Smearing bounds for a quantum plasma of two species

Point charges Z fill space on a rigid background of charge density −3/(4πr_s³), with Coulomb forces, in Hartree units. We bound the ground-state energy per particle, ε, at r_s = 0.03, 0.3, 1.5 and 10.

Species | Fixed share | Z | Mass | Statistics
A | 0.3 | 2 | 1 | Fermi, two flavours
B | 0.7 | 5 | 5 | Fermi, four flavours

Bounds are rounded outwards (lower ones down, upper ones up) unless marked ≈, and each species' trial energy is rounded up. Gaps come from the printed numbers.

Following Lieb and Narnhofer, smear each charge over a radius R, with a share Q(y) of it within yR. By Newton's theorem that lowers the repulsion, and with the self-energies Z²α/R added the electrostatic energy is positive. Here α = (1 + ∫₀¹Q²/y² dy)/2. The background costs ZβR²/(2r_s³) more, with β = ∫₀¹y² dQ. The best R = r_s∛(Zα/β) bounds the potential energy by −cZ^(5/3)/r_s, where c = (3/2)∛(α²β).

(a) The density ∝ y(1 − y²) has Q = 3y⁴ − 2y⁶, so Q²/y² = 9y⁶ − 12y⁸ + 4y¹⁰. Then 2α = 1 + 9/7 − 4/3 + 4/11 = 304/231, and β = 2 − 3/2 = 1/2. So ∛(α/β) = 1.096 and c ≤ 0.9007.

(b) The density ∝ y³(1 + 4y)(1 − y⁶) has Q = (182/379)y⁶ + (624/379)y⁷ − (91/379)y¹² − (336/379)y¹³, so Q²/y² = (33124/143641)y¹⁰ + (227136/143641)y¹¹ + (389376/143641)y¹² − (33124/143641)y¹⁶ − (235872/143641)y¹⁷ − (419328/143641)y¹⁸ + (8281/143641)y²² + (61152/143641)y²³ + (112896/143641)y²⁴. Then 2α = 1 + 33124/1580051 + 18928/143641 + 29952/143641 − 33124/2441897 − 13104/143641 − 419328/2729179 + 8281/3303743 + 2548/143641 + 112896/3591025 = 338794288924/293454971975, and β = 273/758 + 1456/1137 − 78/379 − 1456/1895 = 7579/11370. So ∛(α/β) = 0.9532 and c ≤ 0.9085.

(c) The density ∝ (1 + 4y²)(1 − y⁴)/y² has Q = (105/164)y + (35/41)y³ − (21/164)y⁵ − (15/41)y⁷, so Q²/y² = 11025/26896 + (3675/3362)y² + (7595/13448)y⁴ − (1155/1681)y⁶ − (399/656)y⁸ + (315/3362)y¹⁰ + (225/1681)y¹². Then 2α = 1 + 11025/26896 + 1225/3362 + 1519/13448 − 165/1681 − 133/1968 + 315/36982 + 225/21853 = 1255022/721149, and β = 35/164 + 21/41 − 15/164 − 35/123 = 43/123. So ∛(α/β) = 1.355 and c ≤ 0.9632.

The uniform ball has α = β = 3/5 and c = 9/10, the best of these. Here ⟨Z^(5/3)⟩ = 0.3 × 3.1748 + 0.7 × 14.620 = 11.186, which one radius for all would raise to ∛(⟨Z²⟩²⟨Z⟩) = ∛(18.7² × 4.1) = 11.276. Ideal Fermi seas bound the kinetic energy by (0.3 × 0.19330 + 0.7 × 0.042845)/r_s² ≈ 0.087982/r_s². From above, fermions take the best of a Fermi sea, a polarized one and a polarized determinant of Gaussians on a bcc lattice. The species are either mixed but independent, or apart in neutral domains, and the table has each one's energy per particle.

r_s | 0.03 | 0.3 | 1.5 | 10
ε ≥, uniform balls of one radius | −240.6 | −32.86 | −6.727 | −1.014
ε ≥, (a) | −238.1 | −32.61 | −6.678 | −1.007
ε ≥, (b) | −241.0 | −32.90 | −6.736 | −1.016
ε ≥, (c) | −261.4 | −34.94 | −7.144 | −1.077
ε ≥, uniform balls with R ∝ ∛Z | −237.9 | −32.59 | −6.673 | −1.006
A mixed | 189.3 (sea) | −0.40 (sea) | −0.559 (crystal) | −0.124 (crystal)
B mixed | −146.9 (polarized) | −32.98 (crystal) | −7.528 (crystal) | −1.198 (crystal)
ε ≤, mixed | −46.0 | −23.20 | −5.437 | −0.875
A apart | 725.0 (sea) | 2.89 (sea) | −0.738 (crystal) | −0.217 (crystal)
B apart | −148.0 (polarized) | −34.53 (crystal) | −7.914 (crystal) | −1.262 (crystal)
ε ≤, apart | 113.9 | −23.30 | −5.761 | −0.948
best gap/(0.9⟨Z^(5/3)⟩/r_s) | 57% | 28% | 14% | 5.8%